Temple and Schur bounds for Fe₄ as a cubane

All 4 sites are Fe³⁺ (s = 5/2). H = Σ J Sᵢ·Sⱼ over 6 bonds (model values, cm⁻¹):
J = 60 on 1–2, 2–3
J = 10 on 1–3, 1–4
J = 8 on 2–4, 3–4
Bound E(S), the lowest energy of total spin S, and find the ground state's spin.

Bounds are rounded outwards (lower ones down, upper ones up), and the squared elements w and the terms of Schur's sum are rounded up. Errors and differences come from the printed numbers.

With S(…) summing spins, H is H₀ = 10 S₁·S₃ + 60 S(1,3)·S₂ + 8 S(1,2,3)·S₄ plus V = 2 S₁·S₄. If S(1,3) and S(1,2,3) have spins a and b, H₀ has Kambe's levels ε = −25 a(a+1) + 26 b(b+1) + 4 S(S+1) − 385. Also 2 S₁·S₄ ≥ −2×(5/2)×(5/2 + 1) = −17.5.

By Weyl, a sector's nth level is at least its nth ε − 17.5; ρ is this bound for n = 2. Its first Kambe state has ⟨H⟩ = η ≥ E, where each bond of V adds J × projection factors × the dot product of the groups it joins. V's squared elements w to other states follow from 6j symbols, and only nonzero ones are listed. Temple gives E ≥ η − Σw/(ρ − η) if η < ρ. The Schur complement gives E ≥ L if L < ρ and Σ w/(ε − 17.5 − L) ≤ η − L.

S = 0, 6 multiplets: (a, b) = (5, 5/2) at ε = −907.5, (4, 5/2) at −657.5, (3, 5/2) at −457.5, (2, 5/2) at −307.5, …
  η = −907.5 + 2×(6/7)×(−35/4) = −922.5, and ρ = −675.
  To (4, 5/2) at −657.5: w = 2²×275/144 < 7.63889
  Temple: E ≥ −922.5 − 7.63889/247.5 ≥ −922.53087.
  Schur: L = −922.53087 works, as 7.63889/247.53087 ≤ 0.0308604 ≤ 0.03087.

S = 1, 15 multiplets: (a, b) = (5, 5/2) at ε = −899.5, (4, 3/2) at −779.5, (5, 7/2) at −717.5, (4, 5/2) at −649.5, …
  η = −899.5 + 2×(6/7)×(−31/4) = −12779/14, between −912.78572 and −912.78571, and ρ = −797.
  To (4, 3/2) at −779.5: w = 2²×77/54 < 5.704
  To (5, 7/2) at −717.5: w = 2²×75/98 < 3.062
  To (4, 5/2) at −649.5: w = 2²×10571/7056 < 5.993
  To (4, 7/2) at −467.5: w = 2²×25/2646 < 0.0378
  Temple: E ≥ −912.78572 − 14.7968/115.78571 ≥ −912.9136.
  Schur: L = −912.8767 works, as 5.704/115.8767 + 3.062/177.8767 + 5.993/245.8767 + 0.0378/427.8767 ≤ 0.04923 + 0.01722 + 0.02438 + 0.00009 = 0.09092 ≤ 0.09098.

Diagonalization certifies −922.529960 ≤ E(0) ≤ −922.529959. Errors from that upper end, relative to η − E ≈ −922.5 + 922.529959 = 0.029959, with Schur and Ritz keeping the lowest Kambe states exactly:
  Weyl: ≥ −925 (8245%)
  Temple: ≥ −922.53087 (3.0%)
  1 state: ≥ −922.53087 (3.0%), ≤ −922.5 (100%)
  2 states: ≥ −922.529960 (<0.01%), ≤ −922.529952 (0.023%)
With the true second level, about −667.595, in place of ρ, Temple's formula would give −922.5 − 7.63889/254.905 ≈ −922.529968, an error of 0.030%.

For other spins Weyl gives E(2) ≥ −901 from (5, 5/2), E(3) ≥ −877 from (5, 5/2), E(4) ≥ −845 from (5, 5/2), and no less for the rest. So S = 0 is lowest, by between −912.8767 + 922.529959 = 9.653259 and −912.78571 + 922.52996 = 9.74425 cm⁻¹.